Infinite repulsion and resonating singlets on a graph of seven sites and 14 bonds

N electrons, at most one to a site, have the one-particle Hamiltonian T for each spin. Enclose the lowest eigenvalue E₀ for
  (a) T = (−2c₁†c₂ − 2c₁†c₃ + 2c₁†c₄ − c₂†c₃ − c₂†c₄ − 2c₂†c₅ + c₂†c₆ + c₃†c₄ + 2c₃†c₅ + 2c₃†c₇ − 4c₄†c₅ + 2c₄†c₆ + 2c₅†c₆ − c₅†c₇ + h.c.) − 6c₁†c₁ − 2c₂†c₂ − 8c₃†c₃ − 8c₄†c₄ − 8c₅†c₅; N = 6
  (b) T = (−c₁†c₂ − 2c₁†c₃ − c₁†c₄ − 2c₂†c₃ − 3c₂†c₄ − 2c₂†c₅ − 2c₂†c₆ − 2c₃†c₄ − 2c₃†c₅ − c₃†c₇ − c₄†c₅ − c₄†c₆ − c₅†c₆ − 2c₅†c₇ + h.c.) − 8c₂†c₂ − 8c₃†c₃ − 2c₄†c₄ − 8c₅†c₅; N = 6
  (c) T = (−2c₁†c₂ − c₁†c₃ − 2c₁†c₄ − 2c₂†c₃ − 5c₂†c₄ − c₂†c₅ − 2c₂†c₆ − 2c₃†c₄ − 2c₃†c₅ − 2c₃†c₇ − c₄†c₅ − 2c₄†c₆ − 2c₅†c₆ − c₅†c₇ + h.c.) − c₁†c₁ − 8c₂†c₂ − 8c₃†c₃ − 7c₄†c₄ − c₅†c₅ − 5c₆†c₆ − c₇†c₇; N = 6

Bounds are rounded outwards (lower ones down, upper ones up). Percentages come from the rounded numbers as printed.

(a) Let P remove double occupancy, so that the Hamiltonian is H = PTP, summed over spins. For b = Σ vᵢcᵢ, the positive operator bPb†, summed over spins, acts as 2Σ vᵢ²(1 − nᵢ) minus the cross terms of b†b (Brandt and Giesekus). With b = 2c₁ + c₂ + c₃ − c₄, c₂ + 2c₄ + 2c₅ − c₆, 2c₃ − c₅ − c₇, the vᵢ² add to (4, 2, 5, 5, 5, 1, 1), and
  H = Σ bPb† − 46 + 2n₁ + 2n₂ + 2n₃ + 2n₄ + 2n₅ + 2n₆ + 2n₇.
Filling the six sites with the smallest coefficients gives E₀ ≥ −46 + 12 = −34.

Apply every b† of both spins to the vacuum, and then P. Each Pb† annihilates the result, since Pb†P = Pb† and b†² = 0. Up to a common factor, each b†↑b†↓ places one singlet (i,j) = (c†ᵢ↑c†ⱼ↓ + c†ⱼ↑c†ᵢ↓)/√2 with amplitude vᵢvⱼ. Two coverings of the same sites form loops together, and overlap by (−½)^(N/2 − loops). Each row collects the coverings with the same empty sites:
empty sites | state | squared norm
1 | −2(2,3)(4,6)(5,7) − 4(2,4)(3,7)(5,6) + (2,6)(3,4)(5,7) | 4 + 16 + 1 + 4 + 2 − 2 = 25
2 | −4(1,3)(4,6)(5,7) − 8(1,4)(3,7)(5,6) | 16 + 64 + 16 = 96
3 | −4(1,2)(4,6)(5,7) + 2(1,4)(2,6)(5,7) | 16 + 4 + 8 = 28
4 | 8(1,2)(3,7)(5,6) − 2(1,3)(2,6)(5,7) | 64 + 4 − 8 = 60
5 | 8(1,2)(3,7)(4,6) − 4(1,4)(2,6)(3,7) | 64 + 16 + 32 = 112
6 | −16(1,2)(3,7)(4,5) + 4(1,3)(2,4)(5,7) + 8(1,4)(2,5)(3,7) | 256 + 16 + 64 − 32 + 128 + 16 = 448
7 | 8(1,2)(3,5)(4,6) − 4(1,4)(2,6)(3,5) | 64 + 16 + 32 = 112
This state is not zero, the squares vanish on it, and it leaves only the costliest sites empty. The bounds meet, so E₀ = −34.

(b) With b = c₁ + c₂ + 2c₃ + c₄, 2c₂ + c₄ + c₅ + c₆, c₃ + 2c₅ + c₇, the vᵢ² add to (1, 5, 5, 2, 5, 1, 1), and
  H = Σ bPb† − 40 + 2n₁ + 2n₂ + 2n₃ + 2n₄ + 2n₅ + 2n₆ + 2n₇.
Filling the six sites with the smallest coefficients gives E₀ ≥ −40 + 12 = −28.

The projected product has the parts
empty sites | state | squared norm
1 | 4(2,3)(4,6)(5,7) + (2,4)(3,7)(5,6) + 8(2,6)(3,4)(5,7) | 16 + 1 + 64 + 2 − 32 + 4 = 55
2 | 4(1,3)(4,6)(5,7) + (1,4)(3,7)(5,6) | 16 + 1 + 2 = 19
3 | 2(1,2)(4,6)(5,7) + 4(1,4)(2,6)(5,7) | 4 + 16 − 8 = 12
4 | (1,2)(3,7)(5,6) + 8(1,3)(2,6)(5,7) | 1 + 64 + 4 = 69
5 | (1,2)(3,7)(4,6) + 2(1,4)(2,6)(3,7) | 1 + 4 − 2 = 3
6 | (1,2)(3,7)(4,5) + 8(1,3)(2,4)(5,7) + 2(1,4)(2,5)(3,7) | 1 + 64 + 4 + 4 − 2 + 8 = 79
7 | 2(1,2)(3,5)(4,6) + 4(1,4)(2,6)(3,5) | 4 + 16 − 8 = 12
This state is not zero, the squares vanish on it, and it leaves only the costliest sites empty. The bounds meet, so E₀ = −28.

(c) With b = c₁ + 2c₂ + c₃ + 2c₄, c₂ + c₄ + c₅ + 2c₆, 2c₃ + c₅ + c₇, the vᵢ² add to (1, 5, 5, 5, 2, 4, 1), and
  H = Σ bPb† − 46 + n₁ + 2n₂ + 2n₃ + 3n₄ + 3n₅ + 3n₆ + n₇.
Filling the six sites with the smallest coefficients gives E₀ ≥ −46 + 12 = −34.

The projected product has the parts
empty sites | state | squared norm
1 | 4(2,3)(4,6)(5,7) + 16(2,4)(3,7)(5,6) + 4(2,6)(3,4)(5,7) | 16 + 256 + 16 + 32 − 16 + 32 = 336
2 | 2(1,3)(4,6)(5,7) + 8(1,4)(3,7)(5,6) | 4 + 64 + 8 = 76
3 | 4(1,2)(4,6)(5,7) + 4(1,4)(2,6)(5,7) | 16 + 16 − 16 = 16
4 | 8(1,2)(3,7)(5,6) + 2(1,3)(2,6)(5,7) | 64 + 4 + 8 = 76
5 | 8(1,2)(3,7)(4,6) + 8(1,4)(2,6)(3,7) | 64 + 64 − 64 = 64
6 | 4(1,2)(3,7)(4,5) + (1,3)(2,4)(5,7) + 4(1,4)(2,5)(3,7) | 16 + 1 + 16 + 2 − 16 + 2 = 21
7 | 8(1,2)(3,5)(4,6) + 8(1,4)(2,6)(3,5) | 64 + 64 − 64 = 64
The squares vanish on this state. Its energy is the rest of H with every nᵢ = 1, less the empty sites' coefficients averaged by these norms: ⟨H⟩ = −31 − (400 + 92·2 + 161·3)/653 ≤ −32.6339.

Hence −34 ≤ E₀ ≤ −32.6339, a gap of 52% of the trial energy's depth below the best single configuration (at −30). Numerically (uncertified) E₀ ≈ −32.8808, so the lower bound has 82% of the slack.